Weighted clusters for the mixed-spin (1/2, 1) XXZ model on the pendant-spin Cairo pentagonal lattice, J = (−1, 1, 0.3, 1), Δ = 0.5

Spins 1/2 (A, B and D sites) and 1 (C sites) sit on the infinite Cairo pentagonal lattice with one extra site hanging from every site. Its 2D cell has twelve sites (A1, A2, B1 to B4, C1, C2, D1 to D4), and B3(1,0) is B3 shifted by (1,0) cells. Each cell's 16 bonds form four symmetry classes:
class 1, J₁ = −1: A1–B1, A1–B2, A1–B3(1,0), A1–B4, A2–B1(0,1), A2–B2(−1,1), A2–B3, A2–B4 (making a connected net)
class 2, J₂ = 1: B1–B3, B2–B4(0,−1) (making dimers)
class 3, J₃ = 0.3: A1–C1, A2–C2 (to the pendant sites, making dimers)
class 4, J₄ = 1: B1–D3, B2–D4, B3–D1, B4–D2 (to the pendant sites, making dimers)
H = Σ J (SˣᵢSˣⱼ + SʸᵢSʸⱼ + Δ SᶻᵢSᶻⱼ) counts each bond once, with Δ = 0.5 and ħ = 1. Bound the ground-state energy per site, e.

Bounds are rounded outwards (lower ones down, upper ones up), and the levels in the term-by-term sum down. Unless stated otherwise, gaps and percentages come from the printed numbers.

Let t₁, t₂, t₃, t₄ be the means of ⟨SˣSˣ + SʸSʸ⟩ over each class and z₁, z₂, z₃, z₄ those of ⟨SᶻSᶻ⟩ over each class. Then e = −(2/3)t₁ + (1/6)t₂ + 0.05 t₃ + (1/3)t₄ − (1/3)z₁ + (1/12)z₂ + 0.025 z₃ + (1/6)z₄. One bond splits by its total Sᶻ, with levels −0.375, 0.625, −0.125 in class 1; −0.625, 0.375, 0.125 in classes 2 and 4; −0.0375 ± √(297/6400), 0.075 in class 3. Term by term, e ≥ −(2/3) × 0.375 − (1/2) × 0.625 − (1/6) × 0.253 > −0.6047.

Any state bounds e from above. These repeat a unit along the given cell vectors, perhaps with commuting or disjoint gates on top, so that interval arithmetic can evaluate them on the infinite lattice.
optimized unit | repeated by | e ≤
24 unentangled spins | (1,1) (1,−1) | −0.2678
24 spins with 32 commuting gates exp(−iθSᶻSᶻ), one a bond, in local axes | (1,1) (1,−1) | −0.3147
one 16-site, one 4-site and four 1-site clusters | (1,1) (1,−1) | −0.3167
one 16-site, one 4-site and four 1-site clusters joined by three 4-site gates | (1,1) (1,−1) | −0.3218

For Anderson's cluster bound, spread one cell's total couplings, −8 for t₁, 2 for t₂, 0.6 for t₃, 4 for t₄, −4 for z₁, 1 for z₂, 0.3 for z₃ and 2 for z₄, over the matching terms in a cluster, to make an operator W. Averaged over its symmetry copies, ⟨W⟩ = 12e in the ground state, so e ≥ λ/12 for its lowest eigenvalue λ. The weights can be tuned, and other terms added with weights that cancel over equivalent places, since neither changes that average. These are five of 36 clusters tried with tuned weights, each the best trade-off of bound and simplicity in its size range, except IV, picked as a weaker contrast:
I, a class-1 bond with five of its seven neighbours: A1, B1, C1, D3, B3, B2, A2(0,−1)
II, a class-1 bond with six of its seven neighbours and one further site: A1, B1, C1, D3, B3, B4, A2(0,−1), B3(1,0), A2
III, a pentagon with five of its twelve neighbours: A1, B1, B3, A2, B4, D2, D1, D3, C1, C2
IV, B1 with its four neighbours and five further sites: B1, B3, D3, D1, A1, A2(0,−1), B2, B4(0,−1), C1, C2(0,−1)
V, a pentagon with eight of its twelve neighbours: A1, B1, B3, A2, B4, D2, B2(0,1), D1, D3, C1, C2, A1(−1,0), A2(0,−1)

The table has certified lower bounds on e, with the number of free weights in brackets. The gap is from a row's best bound to the best trial state's energy, relative to that energy's magnitude, 0.3218.
cluster | sites | bonds by class | equal weights | tuned weights | added pair terms | added three-site terms | gap | seconds
I | 7 | 3+1+1+1 | −0.4011 | −0.3902 (4) | −0.3523 (12) | −0.3522 (14) | 9.4% | 0.4
II | 9 | 6+1+1+1 | −0.3920 | −0.3668 (10) | −0.3431 (30) | −0.3430 (42) | 6.6% | 3
III | 10 | 4+1+2+3 | −0.3574 | −0.3551 (4) | −0.3544 (10) | −0.3544 (16) | 10% | 1
IV | 10 | 4+2+2+2 | −0.3882 | −0.3613 (6) | −0.3447 (14) | −0.3447 (20) | 7.1% | 2
V | 13 | 6+2+2+3 | −0.3611 | −0.3495 (8) | −0.3392 (32) | not run | 5.4% | 20
On V, tuned weights close 30% of the gap from −0.3611 and added pair terms 26%.

Number the sites of V from 1 to 13. Each row's terms share its weight evenly.
for | terms | equal weight | mean in a ground state of that W | tuned weight
t₁ | 1–2, 3–4 | −8/3 | 0.203 | −3.5
t₁ | 1–5, 4–5 | −8/3 | 0.188 | −3.6
t₁ | 2–13, 3–12 | −8/3 | 0.251 | −0.9
t₂ | 2–3 | 1 | −0.079 | 1.8
t₂ | 5–7 | 1 | −0.304 | 0.2
t₃ | 1–10, 4–11 | 0.6 | −0.614 | 0.6
t₄ | 2–9, 3–8 | 8/3 | −0.402 | 1.8
t₄ | 5–6 | 4/3 | −0.366 | 2.2
z₁ | 1–2, 3–4 | −4/3 | −0.015 | −1.9
z₁ | 1–5, 4–5 | −4/3 | −0.007 | −1.9
z₁ | 2–13, 3–12 | −4/3 | −0.032 | −0.2
z₂ | 2–3 | 0.5 | −0.022 | 0.1
z₂ | 5–7 | 0.5 | −0.086 | 0.9
z₃ | 1–10, 4–11 | 0.3 | −0.131 | 0.3
z₄ | 2–9, 3–8 | 4/3 | −0.154 | 2.2
z₄ | 5–6 | 2/3 | −0.129 | −0.2
Equal weights let t₁ be 0.188 on 1–5 but 0.251 on the equivalent 2–13. Tuning gives these two terms the weights −1.8 and −0.45, and both means become 0.184 in a mixture of the tuned W's lowest states. For total Sᶻ = 1/2, 3/2, 5/2, 7/2, 9/2, W's lowest levels are −4.1943, −4.1701, −4.1293, −3.8931, −3.5742, and no other sector goes below the least of them. With these rounded weights, interval Cholesky factorization proves W ≥ −4.1944, so e ≥ −0.3496. The table's −0.3495 comes from a separate certificate, with the weights tuned to seven decimals.

That optimum still tells apart operators that the lattice makes equivalent. Added terms equalize the sets (a), (b) and (c) in turn, each the best of up to four tried, using six of the 24 further free weights.
set | added terms | mean just before its turn | weight
(a) | SˣSˣ + SʸSʸ on 1–4 | 0.074 | −0.34
(a) | SˣSˣ + SʸSʸ on 1–13, 4–12 | 0.225 | 0.6
(a) | SˣSˣ + SʸSʸ on 12–13 | −0.060 | −0.26
(b) | SˣSˣ + SʸSʸ on 1–3, 2–4 | −0.049 | 0.49
(b) | SˣSˣ + SʸSʸ on 1–7, 4–7 | −0.111 | −0.36
(b) | SˣSˣ + SʸSʸ on 2–12, 3–13 | −0.064 | −0.13
(c) | Sᶻ₁Sᶻ₄ | −0.006 | −0.06
(c) | Sᶻ₁Sᶻ₁₃, Sᶻ₄Sᶻ₁₂ | 0.006 | 0.12
(c) | Sᶻ₁₂Sᶻ₁₃ | −0.032 | −0.06
The 16 earlier weights are now −3.41, −2.15, −2.44, 1.53, 0.47, 0.6, 3.33, 0.67, −1.73, −1.09, −1.18, 0.86, 0.14, 0.3, 1.4, 0.6. With this rounding, W ≥ −4.0760, so e ≥ −0.3397, a gain of 0.0099. With unrounded weights, the three steps bring 90%, 9% and 1% of the gain. The table's −0.3392 comes from a separate certificate, with all 32 free weights tuned to seven decimals.

The best lower bound is the table's entry for V with added pair terms, whose certificate isn't printed. So −0.3392 ≤ e ≤ −0.3218, which is 0.0540 to 0.0714 below the unentangled state's −0.2678. Diagonalizing 12 sites with periods (1,0) (0,1) gives an uncertified −0.3202, which the upper bound rules out for the infinite lattice.
uncertified mean | optimum of cluster V | best trial state | difference × coefficient in e
t₁ | 0.1583 | 0.1437 | 0.0097
t₂ | −0.2011 | −0.2283 | −0.0045
t₃ | −0.6332 | −0.5347 | 0.0049
t₄ | −0.4040 | −0.3941 | 0.0033
z₁ | −0.0052 | −0.0034 | −0.0006
z₂ | −0.0498 | −0.0542 | −0.0004
z₃ | −0.1833 | −0.0542 | 0.0032
z₄ | −0.1603 | −0.1510 | 0.0016
The last column adds up to 0.0172, which differs from cluster V's gap of 0.0174 owing to rounding.

Retuning cluster III, without added terms, at other values of Δ gives these bounds, beside some of its uncertified means:
Δ | e ≥ | z₁ | z₂ | z₃ | z₄
−0.1 | −0.3372 | −0.07 | −0.05 | −0.09 | −0.12
0.1 | −0.3397 | −0.06 | −0.05 | −0.12 | −0.13
0.3 | −0.3455 | −0.04 | −0.05 | −0.15 | −0.15
0.7 | −0.3703 | 0.01 | −0.07 | −0.21 | −0.18
0.9 | −0.3915 | 0.04 | −0.08 | −0.26 | −0.19
1.3 | −0.4502 | 0.09 | −0.10 | −0.34 | −0.22
Used as a trial state at another Δ, the original ground state has energy e + (−(2/3)z₁ + (1/6)z₂ + 0.05 z₃ + (1/3)z₄)(Δ − 0.5), which can't be below that row's bound. Since e ≤ −0.3218, Δ = 1.3 gives −(2/3)z₁ + (1/6)z₂ + 0.05 z₃ + (1/3)z₄ ≥ (−0.4502 + 0.3218)/0.8 ≥ −0.161 and Δ = −0.1 gives −(2/3)z₁ + (1/6)z₂ + 0.05 z₃ + (1/3)z₄ ≤ (−0.3372 + 0.3218)/(−0.6) ≤ 0.026.